A Coulomb centre in an anisotropic trap

(a) A particle in three dimensions has H = p₁² + p₂² + (1/4)p₃² − 1/r + 4x² + y² + z², with ħ = 1 and momenta p₁, p₂, p₃ along x, y, z. Enclose its lowest energy E₀.
(b) As in (a), with H = p₁² + p₂² + (4/9)p₃² − 1/r + 4x² + y² + z².

Bounds are rounded outwards (lower ones down, upper ones up). Gaps and percentages come from the rounded numbers as printed.

(a) Split the coefficient of pᵢ² as sᵢ² + tᵢ². Expanding Σ‖(sᵢ∂ᵢ + κxᵢ/r)ψ‖² ≥ 0 gives Σsᵢ²pᵢ² ≥ (κ/r)Σsᵢ(1 − xᵢ²/r²) − κ², and the last sum is at least that of the two smallest sᵢ, so κ can be set to cancel the Coulomb term. The rest of each kinetic term goes to the trap, as t²p² + w²x² ≥ tw.

All of the kinetic energy: s = (1, 1, 1/2) needs κ = 1/(1/2 + 1) = 2/3, so E₀ ≥ −4/9 > −0.45.

One share for all axes: s = (3/5, 3/5, 3/10) leaves t = (4/5, 4/5, 2/5), and needs κ = 1/(3/10 + 3/5) = 10/9, so E₀ ≥ −100/81 + 8/5 + 4/5 + 2/5 = 634/405 > 1.56.

A share for each axis: s = (3/5, 3/5, 6/13) leaves t = (4/5, 4/5, 5/26), and needs κ = 1/(6/13 + 3/5) = 65/69, so E₀ ≥ −4225/4761 + 8/5 + 4/5 + 5/26 > 1.70.

A radial state sees the averages over the axes, (3/4)(−∇² + V) with V = 8r²/3 − 4/(3r); call the bracket's lowest level ε. The state ψ = e^(−a²r²/2) has ⟨rⁿ⁺²⟩/⟨rⁿ⟩ = (n + 3)/(2a²) and ⟨r⟩ = 2/(√π·a), and kinetic energy 3a²/2. So ⟨−∇² + V⟩ = 3a²/2 + 4/a² − 8a/(3√π), which has a minimum near a = 1.42, and a = 3/2 gives ε ≤ 27/8 + 16/9 − 4/√π = 371/72 − 4/√π < 2.90. Hence, from the unrounded value, E₀ ≤ (3/4)ε ≤ 371/96 − 3/√π < 2.18.

So 1.70 ≤ E₀ ≤ 2.18, a gap of 21% of the kinetic energy (2.26). Numerically (uncertified) E₀ ≈ 1.942. On the same scale the lower bounds −0.45, 1.56 and 1.70 miss it by 106%, 17% and 11%, and the upper by 11%.

(b) All of the kinetic energy: s = (1, 1, 2/3) needs κ = 1/(2/3 + 1) = 3/5, so E₀ ≥ −9/25 = −0.36.

One share for all axes: s = (3/5, 3/5, 2/5) leaves t = (4/5, 4/5, 8/15), and needs κ = 1/(2/5 + 3/5) = 1, so E₀ ≥ −1 + 8/5 + 4/5 + 8/15 = 29/15 > 1.93.

A share for each axis: s = (3/5, 3/5, 8/15) leaves t = (4/5, 4/5, 2/5), and needs κ = 1/(8/15 + 3/5) = 15/17, so E₀ ≥ −225/289 + 8/5 + 4/5 + 2/5 = 2921/1445 > 2.02.

A radial state sees the averages over the axes, (22/27)(−∇² + V) with V = 27r²/11 − 27/(22r); call the bracket's lowest level ε. The state ψ = e^(−a²r²/2) has ⟨rⁿ⁺²⟩/⟨rⁿ⟩ = (n + 3)/(2a²) and ⟨r⟩ = 2/(√π·a), and kinetic energy 3a²/2. So ⟨−∇² + V⟩ = 3a²/2 + 81/(22a²) − 27a/(11√π), which has a minimum near a = 1.39, and a = 4/3 gives ε ≤ 8/3 + 729/352 − 36/(11√π) < 2.90. Hence, from the unrounded value, E₀ ≤ (22/27)ε ≤ 5003/1296 − 8/(3√π) < 2.36.

So 2.02 ≤ E₀ ≤ 2.36, a gap of 15% of the kinetic energy (2.30). Numerically (uncertified) E₀ ≈ 2.197. On the same scale the lower bounds −0.36, 1.93 and 2.02 miss it by 111%, 12% and 7.7%, and the upper by 7.1%.